A strict-correlation bound on the ground state of three electrons hopping on 8 sites of a square lattice

A finite lattice model has three spin-polarized electrons, at most one per site. The sites are A (0,0), B (0,1), C (0,2), D (0,3), E (2,3), F (0,4), G (1,4), H (2,4):

  A
  B
  C
  D   E
  F G H

The screened pair energy 200 exp(−r/2)/r is rounded to w = 121, 70, 37, 29, 17, 15, 13, 9, 7, 6, 5 at squared distances r² = 1, 2, 4, 5, 8, 9, 10, 13, 16, 17, 20. An attraction −w to F (−170 on the site itself) gives the rounded site energies v = A −7, B −15, C −37, D −121, E −29, F −170, G −121, H −37. With n_i counting the particles on site i, the Hamiltonian is Ĥ = T + Σ v_i n_i + W, where W is the total repulsion and T hops with amplitude −t = −50 along the bonds AB, BC, CD, DF, EH, FG, GH. E₀ is its lowest eigenvalue.

Bounds are rounded outwards (lower ones down, upper ones up). Gaps come from the printed numbers.

The pair energies are
    B   C   D  E   F   G   H
A 121  37  15  9   7   6   5
B     121  37 17  15  13   9
C         121 29  37  29  17
D             37 121  70  29
E                 29  70 121
F                    121  37
G                        121

Upper bounds. Without hopping, the best configuration (list of occupied sites) is AFH, with repulsion 7 + 5 + 37 = 49 and site energy −214, so E₀ ≤ −165. A trial vector from diagonalizing 56 states gives E₀ ≤ −344.30, with ⟨n⟩ = A 0.34, B 0.46, C 0.20, D 0.30, E 0.21, F 0.68, G 0.34, H 0.48 (rounding makes them total 3.01). Gaps are relative to the 179.30 that hopping gains.

Lower bounds. For any potential u, Ĥ = (T + Σ (v_i + u_i) n_i) + (W − Σ u_i n_i). The first part describes free fermions, and is at least the sum of its lowest filled levels, which are rounded down here. The second is classical, and is at least its minimum over the 56 configurations.
1. Take u = 0. The filled levels sum to −225.43 − 148.65 − 108.05 = −482.13. The classical minimum is 45, at AEF. So E₀ ≥ −437.13 (gap 52%).
2. Take u = −v, which leaves bare hopping. The filled levels sum to −93.97 − 76.61 − 50.00 = −220.58. The classical minimum is 49 − 214 = −165, at AFH. So E₀ ≥ −385.58 (gap 23%).
3. Take the mean field of the trial occupations, Σ_{j≠i} w_ij ⟨n_j⟩, rounded and shifted: u = (0, 20, 75, 95, 50, 39, 111, 31). The filled levels sum to −168.09 − 73.46 − 63.49 = −305.04. The classical minimum is 91 − 206 = −115, at ADG. So E₀ ≥ −420.04 (gap 42%).
4. Maximize over u, which is Kohn–Sham theory with the strictly correlated functional, and round: u = (0, 29, 59, 103, 46, 110, 112, 46). The filled levels sum to −119.52 − 70.70 − 53.26 = −243.48. The classical minimum is 91 − 215 = −124, at ADG (tied with BDG, BEF, BFH and CFH). So E₀ ≥ −367.48 (gap 13%).

Before u is rounded, mixtures of the free ground states and of the classical minima share one density, A 0.34, B 0.41, C 0.25, D 0.38, E 0.19, F 0.62, G 0.38, H 0.44 (uncertified; rounding makes them total 3.01). The determinant of the filled levels is itself a trial state, with energy at most −338.3. The gap of 23.18 has two sources: the trial vector lies 4.25 above step 4's sum of levels and 18.93 above its classical minimum. Eight of the vector's likeliest configurations are
configuration | repulsion W | Σu | W − Σu above its minimum | probability
BFH | 15 + 9 + 37 = 61 | 185 | 0 | 0.157
AFH | 7 + 5 + 37 = 49 | 156 | 17 | 0.096
BFG | 15 + 13 + 121 = 149 | 251 | 22 | 0.076
CFH | 37 + 17 + 37 = 91 | 215 | 0 | 0.075
BEF | 17 + 15 + 29 = 61 | 185 | 0 | 0.070
BDG | 37 + 13 + 70 = 120 | 244 | 0 | 0.056
ADG | 15 + 6 + 70 = 91 | 215 | 0 | 0.053
BDH | 37 + 9 + 29 = 75 | 178 | 21 | 0.051

Changing the hopping, with u optimized anew and each gap relative to that hopping's gain:
t | E₀ ≥, with u = 0 | E₀ ≥, best u | E₀ ≤ | gap
2 | −367.1 | −168.84 | −167.94 | 31%
8 | −368.6 | −191.41 | −184.36 | 36%
20 | −376.9 | −240.99 | −225.66 | 25%
50 | −437.2 | −367.48 | −344.30 | 13%
80 | −546.0 | −495.06 | −470.41 | 8.1%
200 | −1055.8 | −1015.46 | −991.09 | 3.0%